Ground-state phase diagram of the Ising model on the rectangular lattice

The infinite rectangular lattice consists of the integer points (x, y), with metric R² = x² + 2y². Each site has a spin σ = ±1, and H = Σ J σᵢσⱼ, counting each pair once, with couplings labelled by symmetry class.

class | R² | example | pairs per site
1 | 1 | (0,0) to (1,0) | 1
2 | 2 | (0,0) to (0,1) | 1
3 | 3 | (0,0) to (1,1) | 2
4 | 4 | (0,0) to (2,0) | 1

Bound the ground-state energy per site, E₀, for all real J₁, J₂, J₃ and J₄.

With spatial averages C = ⟨σᵢσⱼ⟩, the energy per site is E = J₁C₁ + J₂C₂ + 2J₃C₃ + J₄C₄. An inequality that holds in every state of a small cluster can be averaged over all the cluster's symmetry images. That makes it a linear constraint on these moments in any configuration, periodic or not. Below, a, b, c, … are the values on a cluster's sites, in order, and brackets give the classes of their pairs.

On the straight row a (0,0), b (1,0), c (2,0) [ab, bc in class 1; ac in 4], ⟨(a−b+c)²⟩ = 3 − 4C₁ + 2C₄ ≥ 1, as the sum is odd, so L₁ = 1 − 2C₁ + C₄ ≥ 0.
On the right triangle a (0,0), b (1,0), c (0,1) [ab in 1; ac in 2; bc in 3], (b+c−a)² ≥ 1 gives L₂ = 1 − C₁ − C₂ + C₃ ≥ 0.
On the sites of L₂, (a−b+c)² ≥ 1 gives L₃ = 1 − C₁ + C₂ − C₃ ≥ 0.
On (0,0), (2,0), (1,1) [ac, bc in 3; ab in 4], (a+b−c)² ≥ 1 gives L₄ = 1 − 2C₃ + C₄ ≥ 0.
On the sites of L₄, (a+b+c)² ≥ 1 gives L₅ = 1 + 2C₃ + C₄ ≥ 0.
On the sites of L₂, (a+b−c)² ≥ 1 gives L₆ = 1 + C₁ − C₂ − C₃ ≥ 0.
On the sites of L₂, (a+b+c)² ≥ 1 gives L₇ = 1 + C₁ + C₂ + C₃ ≥ 0.
On the sites of L₁, (a+b+c)² ≥ 1 gives L₈ = 1 + 2C₁ + C₄ ≥ 0.

These, with the obvious 1 − C₄ ≥ 0, enclose a polytope with 6 vertices. As E is linear, its least value at a vertex bounds E₀ from below.

vertex | k with Lₖ = 0 | C₁ | C₂ | C₃ | C₄ | E
I | 1, 2, 3, 4, 6 | 1 | 1 | 1 | 1 | J₁ + J₂ + 2J₃ + J₄
II | 1, 2, 3, 5, 7 | 1 | −1 | −1 | 1 | J₁ − J₂ − 2J₃ + J₄
III | 2, 5, 6, 7, 8 | −1 | 1 | −1 | 1 | J₂ + J₄ − J₁ − 2J₃
IV | 3, 4, 6, 7, 8 | −1 | −1 | 1 | 1 | 2J₃ + J₄ − J₁ − J₂
V | 1, 2, 4, 5, 6, 8 | 0 | 1 | 0 | −1 | J₂ − J₄
VI | 1, 3, 4, 5, 7, 8 | 0 | −1 | 0 | −1 | −J₂ − J₄

Periodic structures realize these:
I: σ = +1 everywhere.
II: σ = −1 only where y ≡ 0 mod 2 (2-site cell).
III: σ = −1 only where x ≡ 0 mod 2 (2-site cell).
IV: σ = −1 only where x + y ≡ 0 mod 2 (2-site cell).
V: σ = −1 only where x ≡ 0, 1 mod 4 (4-site cell).
VI: σ = −1 only where x + 2y ≡ 0, 1 mod 4 (4-site cell).

As all 6 are realized, the bound is always exact. A realized vertex is a ground state wherever no adjacent vertex (in brackets) is lower, for example:
IV: J₁ + J₂ ≥ 0 (I), J₁ ≥ 2J₃ (II), J₂ ≥ 2J₃ (III), J₁ + 2J₂ ≥ 2J₃ + 2J₄ (V), J₁ ≥ 2J₃ + 2J₄ (VI).
V: J₁ + 2J₃ + 2J₄ ≥ 0 (I), J₁ + 2J₄ ≥ 2J₂ + 2J₃ (II), 2J₄ ≥ J₁ + 2J₃ (III), 2J₃ + 2J₄ ≥ J₁ + 2J₂ (IV), J₂ ≤ 0 (VI).
VI: J₁ + 2J₂ + 2J₃ + 2J₄ ≥ 0 (I), J₁ + 2J₄ ≥ 2J₃ (II), 2J₂ + 2J₄ ≥ J₁ + 2J₃ (III), 2J₃ + 2J₄ ≥ J₁ (IV), J₂ ≥ 0 (V).

The last table starts from the box in which each moment has its own range, and admits the Lₖ by cluster size. It counts the region's vertices and those that a structure realizes. The searches whose results were kept took 0.3 s.

inequalities | vertices | realized | relative volume
none | 16 | 4 | 6.00
up to 3 sites | 6 | 6 | 1.00